Is there a bond in the 3dπ state of an electron and the charges 2/3 and 1/3?

An electron in ℝ³ has H = −½Δ − 2/(3r_A) − 1/(3r_B) in atomic units, with A and B fixed R apart. In ξ = (r_A+r_B)/R and η = (r_B−r_A)/R, the level that becomes 3d in the united atom, 3dπ, has axial angular momentum m = 1, no node in ξ and one node in η. With its energy E(R), does W = E + 2/(9R) have a well, or dip under its limit at infinite R?

Bounds are rounded outwards (lower ones down, upper ones up), with the well's depth rounded down and distances after "good to" up. The percentage comes from the printed numbers.

2pπ and 3dπ never cross, so at large R they end at −1/18 (n = 2 on A) and −2/81 (n = 3 on A), 3dπ with parabolic numbers n₁ = 0, n₂ = 1. There W ≈ −2/81 − 1/(9R) − 9/(4R²) + 27/(4R³) (uncertified), which attracts at long range through the charges 1/3 and −1/3 of the fragments.

With E = −2p²/R², 2r_Ar_B(H−E) is the sum of X = −∂(ξ²−1)∂ + 1/(ξ²−1) + p²(ξ²−1) − Rξ on ξ > 1 and Y = −∂(1−η²)∂ + 1/(1−η²) + p²(1−η²) − (1/3)Rη on |η| < 1. X's lowest eigenvalue α and Y's second β grow with p and cancel at the level, so 3dπ lies above a trial energy exactly when α + β > 0 there. On Laguerre and Legendre series, X and Y are diagonal plus a sum of squares. Dropping the squares beyond a cut gives exact floors under α and β, and zeroing the coefficients beyond it gives ceilings.
An uncertified scan of the curve suggests three distances, and their energies the trial value W = −0.0365, where p² = (1/9)R + 0.01825R²:
R = 10, p² ≈ 2.9361: α ≥ −7.5 and β ≥ 7.9, so α + β ≥ 0.4.
R = 15, p² ≈ 5.7729: α ≤ −10.1 and β ≤ 10.0, so α + β ≤ −0.1.
R = 20, p² ≈ 9.5222: α ≥ −12.6 and β ≥ 12.8, so α + β ≥ 0.2.
So W is under −0.0365 at 15 but above it at 10 and 20, and has a minimum between. Shorter cuts at N Laguerre and L Legendre terms show how many that takes:
N | L | W(10) ≥ | W(15) ≤ | W(20) ≥ | well? | time
2 | 3 | −0.0427 | −0.0361 | −0.0483 | undecided | 7 ms
2 | 5 | −0.0340 | −0.0370 | −0.0368 | yes | 7 ms
2 | 7 | −0.0339 | −0.0370 | −0.0360 | yes | 7 ms
3 | 7 | −0.0338 | −0.0370 | −0.0359 | yes | 7 ms

Closer triples narrow it. W(15) is at least 0.00010 under W(14) and 5.9×10⁻⁵ under W(16). W(15) is at least 5.8×10⁻⁶ under W(14.8) and 4.5×10⁻⁷ under W(15.2). W(15.08) is at least 4.5×10⁻⁸ under W(15.06) and 1.6×10⁻⁸ under W(15.1). So a minimum lies within 0.02 of 15.08, where W ≤ −0.037.

Here are more enclosures along 3dπ. The kinetic energy T, and W's slope, which the virial theorem gives as −(W+T)/R from unrounded values, are uncertified.
R | E | W + 2/81 | T | slope
9.1 | [−0.0565, −0.0564] | [−0.0074, −0.0072] | 0.0526 | −0.0023
12 | [−0.0547, −0.0546] | [−0.0115, −0.0113] | 0.0450 | −0.00074
15 | [−0.0520, −0.0519] | [−0.0125, −0.0123] | 0.0373 | −1×10⁻⁵
19 | [−0.0480, −0.0479] | [−0.0117, −0.0115] | 0.0294 | 0.00036
24 | [−0.0435, −0.0434] | [−0.0096, −0.0094] | 0.0235 | 0.00044
38 | [−0.0353, −0.0352] | [−0.0048, −0.0046] | 0.0216 | 0.00020
60 | [−0.0309, −0.0308] | [−0.0026, −0.0024] | 0.0240 | 5.2×10⁻⁵

To cover the gaps between these points, note that the product RE falls as R grows, with slope −T. So a floor under E at R keeps W ≥ −0.048 inwards as far as (RE + 2/9)/(−0.048):
E(60) ≥ −0.0309 gives RW ≥ −1.854 + 2/9, good to 34.
E(34) ≥ −0.037 gives RW ≥ −1.258 + 2/9, good to 22.
E(22) ≥ −0.0452 gives RW ≥ −0.9944 + 2/9, good to 16.1.
E(16.1) ≥ −0.0509 gives RW ≥ −0.81949 + 2/9, good to 12.5.
E(12.5) ≥ −0.0543 gives RW ≥ −0.67875 + 2/9, good to 9.6.
E(9.6) ≥ −0.0563 gives RW ≥ −0.54048 + 2/9, good to 6.7.
E(6.7) ≥ −0.057 gives RW ≥ −0.3819 + 2/9, good to 3.4.
E(3.4) ≥ −0.0563 gives RW ≥ −0.19142 + 2/9, good to 0.
That is 8 steps. W ≥ −0.039 takes 21 steps (0.3 s). W ≥ −0.0374 takes 52 steps (0.3 s).

So the least W for R ≤ 60 is in [−0.0374, −0.037], a gap of 3.3% of the depth 0.0123 that comes next. 3dπ is bound by at least 0.0123 hartree (0.33 eV) against −2/81. Multiplying both charges by t, at R/t, multiplies E by t² and the repulsion by t³, so it stays bound for t < 1 + 0.0123×15.08/(2/9), which is at least 1.83.